A pentagon in the magnetic field B = 2.5

The vertices are (0, 0), (4, 0), (6, 1), (4, 3) and (3, 3). Bound the lowest eigenvalue λ₁ of the continuum (−i∇ − A)², with curl A = B and hard walls.

Bounds, including that on |A|, are rounded outwards (lower ones down, upper ones up). Percentages come from the printed bounds.

The flux is 2.5×10.5/2π = 4.18 quanta. Take A = B(0.1x − 0.7y + 0.7, 0.3x − 0.1y − 0.9).

corner | A/B | squared
(0, 0) | (0.7, −0.9) | 1.3
(4, 0) | (1.1, 0.3) | 1.3
(6, 1) | (0.6, 0.8) | 1
(4, 3) | (−1, 0) | 1
(3, 3) | (−1.1, −0.3) | 1.3

So |A| ≤ 1.15B, and by the triangle inequality no √λₙ moves faster than 1.15 per unit of B. If the bound so carried for level n exceeds Ritz value n − 1, Lehmann–Goerisch restores tight lower bounds below n. Each step thus spends at least one level. At B = 0, where Lehmann–Goerisch starts the chain from Liu's bound on a higher level, 2.1356 ≤ λ₁ ≤ 2.1358. Each row carries one bound to the next field, checks it against the Ritz value below it, and encloses λ₁ there.

at the old B | new B | carried bound | Ritz | λ₁
λ₃₀ ≥ 43.08 | 0.02 | (√43.08 − 0.023)² ≥ 42.77 | λ₂₉ ≤ 42.30 | 2.135 to 2.136
λ₂₇ ≥ 40.03 | 0.04 | (√40.03 − 0.023)² ≥ 39.73 | λ₂₆ ≤ 39.26 | 2.135 to 2.136
λ₂₆ ≥ 37.78 | 0.06 | (√37.78 − 0.023)² ≥ 37.49 | λ₂₅ ≤ 36.90 | 2.136 to 2.137
λ₂₄ ≥ 35.44 | 0.08 | (√35.44 − 0.023)² ≥ 35.16 | λ₂₃ ≤ 34.07 | 2.136 to 2.137
λ₂₂ ≥ 33.42 | 0.14 | (√33.42 − 0.069)² ≥ 32.62 | λ₂₁ ≤ 31.95 | 2.138 to 2.139
λ₂₁ ≥ 31.66 | 0.2 | (√31.66 − 0.069)² ≥ 30.88 | λ₂₀ ≤ 30.18 | 2.141 to 2.142
λ₂₀ ≥ 29.96 | 0.22 | (√29.96 − 0.023)² ≥ 29.70 | λ₁₉ ≤ 29.20 | 2.142 to 2.143
λ₁₉ ≥ 28.87 | 0.28 | (√28.87 − 0.069)² ≥ 28.13 | λ₁₈ ≤ 27.64 | 2.147 to 2.148
λ₁₈ ≥ 27.44 | 0.3 | (√27.44 − 0.023)² ≥ 27.19 | λ₁₇ ≤ 26.79 | 2.148 to 2.149
λ₁₇ ≥ 26.56 | 0.38 | (√26.56 − 0.092)² ≥ 25.62 | λ₁₆ ≤ 25.41 | 2.156 to 2.157
λ₁₆ ≥ 25.23 | 0.52 | (√25.23 − 0.161)² ≥ 23.63 | λ₁₅ ≤ 23.23 | 2.175 to 2.176
λ₁₅ ≥ 23.11 | 0.62 | (√23.11 − 0.115)² ≥ 22.01 | λ₁₄ ≤ 21.68 | 2.192 to 2.193
λ₁₄ ≥ 21.58 | 0.68 | (√21.58 − 0.069)² ≥ 20.94 | λ₁₃ ≤ 20.79 | 2.203 to 2.204
λ₁₃ ≥ 20.63 | 0.72 | (√20.63 − 0.046)² ≥ 20.21 | λ₁₂ ≤ 19.98 | 2.211 to 2.212
λ₁₂ ≥ 19.85 | 0.9 | (√19.85 − 0.207)² ≥ 18.04 | λ₁₁ ≤ 17.84 | 2.254 to 2.255
λ₁₁ ≥ 17.75 | 1 | (√17.75 − 0.115)² ≥ 16.79 | λ₁₀ ≤ 16.58 | 2.281 to 2.282
λ₁₀ ≥ 16.54 | 1.14 | (√16.54 − 0.161)² ≥ 15.25 | λ₉ ≤ 15.20 | 2.324 to 2.325
λ₉ ≥ 15.04 | 1.32 | (√15.04 − 0.207)² ≥ 13.47 | λ₈ ≤ 13.32 | 2.388 to 2.389
λ₈ ≥ 13.25 | 1.42 | (√13.25 − 0.115)² ≥ 12.42 | λ₇ ≤ 12.30 | 2.426 to 2.428
λ₇ ≥ 12.26 | 1.58 | (√12.26 − 0.184)² ≥ 11.00 | λ₆ ≤ 10.93 | 2.494 to 2.495
λ₆ ≥ 10.87 | 1.86 | (√10.87 − 0.322)² ≥ 8.850 | λ₅ ≤ 8.697 | 2.628 to 2.629
λ₅ ≥ 8.685 | 1.96 | (√8.685 − 0.115)² ≥ 8.020 | λ₄ ≤ 7.978 | 2.680 to 2.681
λ₄ ≥ 7.929 | 2.3 | (√7.929 − 0.391)² ≥ 5.879 | λ₃ ≤ 5.787 | 2.874 to 2.876
λ₃ ≥ 5.775 | 2.5 | (√5.775 − 0.23)² ≥ 4.722 | λ₂ ≤ 4.119 | 3.00074 to 3.00087

After 24 steps with 551 quintic functions (8.8 s), 3.00074 ≤ λ₁ ≤ 3.00087, a width of 0.015% of the magnetic shift, which is about 3.00087 − 2.1356 = 0.86527. Also 4.117 ≤ λ₂ ≤ 4.119. The Landau bound λ₁ ≥ B reaches 83% of λ₁, and the diamagnetic bound, which is the field-free 2.1356, reaches 71%. Uncertified, the field-free state has the position covariance C ≈ [0.417, 0.042; 0.042, 0.251], so its shift B² det C/tr C ≈ 0.963 in the best linear gauge is 1.11 times the true one.